Bound states of a network with ten attractive vertices and one lead

The wires are AB, AD, BC, EF, FH, GJ, IL, JK of length 1; BE, EG, GI, HM, LM of length 2. A half-infinite lead starts at E. A continuous ψ has the energy ∫ψ′² + Σαψ(vertex)², with α = −1 at A, D, F, G, H, I, J, K, L and M; α = 0 at B, C and E. Count the levels λ = −κ² below the continuum, and bound them.

Bounds on λ and κ are rounded outwards (lower ones down, upper ones up), and for the supersolution κ coth κℓ is rounded down and κ/sinh κℓ up. Percentages and factors come from the printed bounds, and are rounded up.

For given vertex values, named after the vertices, the least energy is approached with ψ linear on the wires and nearly constant on the leads:

A² + 5B²/2 + C² + 2E² + F² + G² + H²/2 + I²/2 + J² + L²/2 − 2AB − 2AD − 2BC − BE − 2EF − EG − 2FH − GI − 2GJ − HM − 2IL − 2JK − LM
= (C − B)² + (A − B − D)² − (D + B)² + (3/2)(B − E/3)² + (11/6)(E − 6F/11 − 3G/11)² + (5/11)(F − 3G/5 − 11H/5)² − (17/10)(H + 6G/17 + 5M/17)² + (1/2)(I − G − 2L)² + (J − G − K)² − (K + G)² + (7/17)(G − 17L/7 + 3M/7)² − (55/14)(L + M/55)² + (4/55)M².

With four negative squares, there are exactly four negative levels.

Cutting every wire at its midpoint lowers all levels, and forcing ψ = 0 at a vertex's neighbours raises the lowest. Either way, each attractive vertex is left at the centre of a star, whose κ solves one equation.

vertex | cut star | pinned star
A, F, J | κ[2 tanh(κ/2)] = 1, κ ≤ 1.044 | unbound: Σ1/ℓ = 2 ≥ 1
D, K | κ[tanh(κ/2)] = 1, κ ≤ 1.544 | unbound: Σ1/ℓ = 1 ≥ 1
G | κ[tanh(κ/2) + 2 tanh(κ)] = 1, κ ≤ 0.67 | unbound: Σ1/ℓ = 2 ≥ 1
H, I, L | κ[tanh(κ/2) + tanh(κ)] = 1, κ ≤ 0.888 | unbound: Σ1/ℓ = 3/2 ≥ 1
M | κ[2 tanh(κ)] = 1, κ ≤ 0.772 | unbound: Σ1/ℓ = 1 ≥ 1

So λ₁ ≥ −2.39. No pinned star binds, though the network does.

For given vertex values, the least energy plus κ²∫ψ² is a quadratic form. Its matrix Q has the diagonal α + κ×(leads) + Σκ coth κℓ and the off-diagonals −κ/sinh κℓ. At κ = 1.17, (κ coth κℓ, κ/sinh κℓ) is (1.419, 0.804) for ℓ = 1; (1.191, 0.228) for ℓ = 2. Rounded down and applied to (7, 2, 2, 14, 1, 1, 8, 1, 3, 26, 50, 2, 1), Q gives

A: 1.838×7 − 0.804×(2 + 14) = 0.002
B: 4.029×2 − 0.804×(7 + 2) − 0.228×1 = 0.594
C: 1.419×2 − 0.804×2 = 1.23
D: 0.419×14 − 0.804×7 = 0.238
E: 4.971×1 − 0.228×(2 + 8) − 0.804×1 = 1.887
F: 1.838×1 − 0.804×(1 + 1) = 0.23
G: 2.801×8 − 0.228×(1 + 3) − 0.804×26 = 0.592
H: 1.610×1 − 0.804×1 − 0.228×1 = 0.578
I: 1.610×3 − 0.228×8 − 0.804×2 = 1.398
J: 1.838×26 − 0.804×(8 + 50) = 1.156
K: 0.419×50 − 0.804×26 = 0.046
L: 1.610×2 − 0.804×3 − 0.228×1 = 0.58
M: 1.382×1 − 0.228×(1 + 2) = 0.698

Such a positive vector with no negative row (a supersolution) makes Q positive semidefinite, so λ₁ ≥ −1.3689. In general Q has one negative pivot for each level below −κ². Take the pivots from A to M.

At κ = 1.158 they are 1.82, 3.65, 1.23, 0.014, 4.87, 1.69, 2.76, 1.21, 1.57, 1.58, 0.00032, 0.194, 0.967, and at 1.157 the negative one is K's −0.0011, so −1.3410 ≤ λ₁ ≤ −1.3386.
At κ = 1.148 they are 1.81, 3.62, 1.22, 0.00082, 4.00, 1.65, 2.73, 1.18, 1.56, 1.57, −0.014, 1.18, 1.25, and at 1.147 the negative ones are D's −0.00051 and K's −0.015, so −1.3180 ≤ λ₂ ≤ −1.3156.
At κ = 0.798 they are 1.41, 2.70, 0.903, −0.538, 3.70, 1.19, 1.90, 0.384, 1.01, 0.952, −0.649, 0.273, 0.00080, and at 0.797 the negative ones are D's −0.54, K's −0.65 and M's −0.0089, so −0.6369 ≤ λ₃ ≤ −0.6352.
At κ = 0.666 they are 1.29, 2.38, 0.781, −0.805, 3.28, 1.02, 1.62, 0.059, 0.813, 0.632, −1.22, −0.140, 0.078, and at 0.665 the negative ones are D's −0.81, K's −1.2, L's −0.14 and M's −0.028, so −0.4436 ≤ λ₄ ≤ −0.4422.

Against those upper bounds, κ² of the deepest cut stars overstates the binding energies by at most 79%, 82%, 72% and a factor of 2.5, and the supersolution, with κ set just above the numerical ground state's, overstates the first by at most 2.3%.

With R the inverse of the zero-energy form's matrix, changing one α by −1/Rᵥᵥ makes that form singular, and a level passes through zero.

vertex | α | Rᵥᵥ | the count becomes
A | −1 | 0 | 4 for every α
B | 0 | 1 | 5 for α < −1
C | 0 | 2 | 5 for α < −1/2
D | −1 | 0 | 4 for every α
E | 0 | 3 | 5 for α < −1/3
F | −1 | 15/4 | 5 for α < −19/15 ≈ −1.27
G | −1 | 4 | 5 for α < −5/4
H | −1 | −1/4 | 3 for α ≥ 3
I | −1 | 3 | 5 for α < −4/3
J | −1 | 0 | 4 for every α
K | −1 | 3 | 5 for α < −4/3
L | −1 | −1/4 | 3 for α ≥ 3
M | −1 | 55/4 | 5 for α < −59/55 ≈ −1.07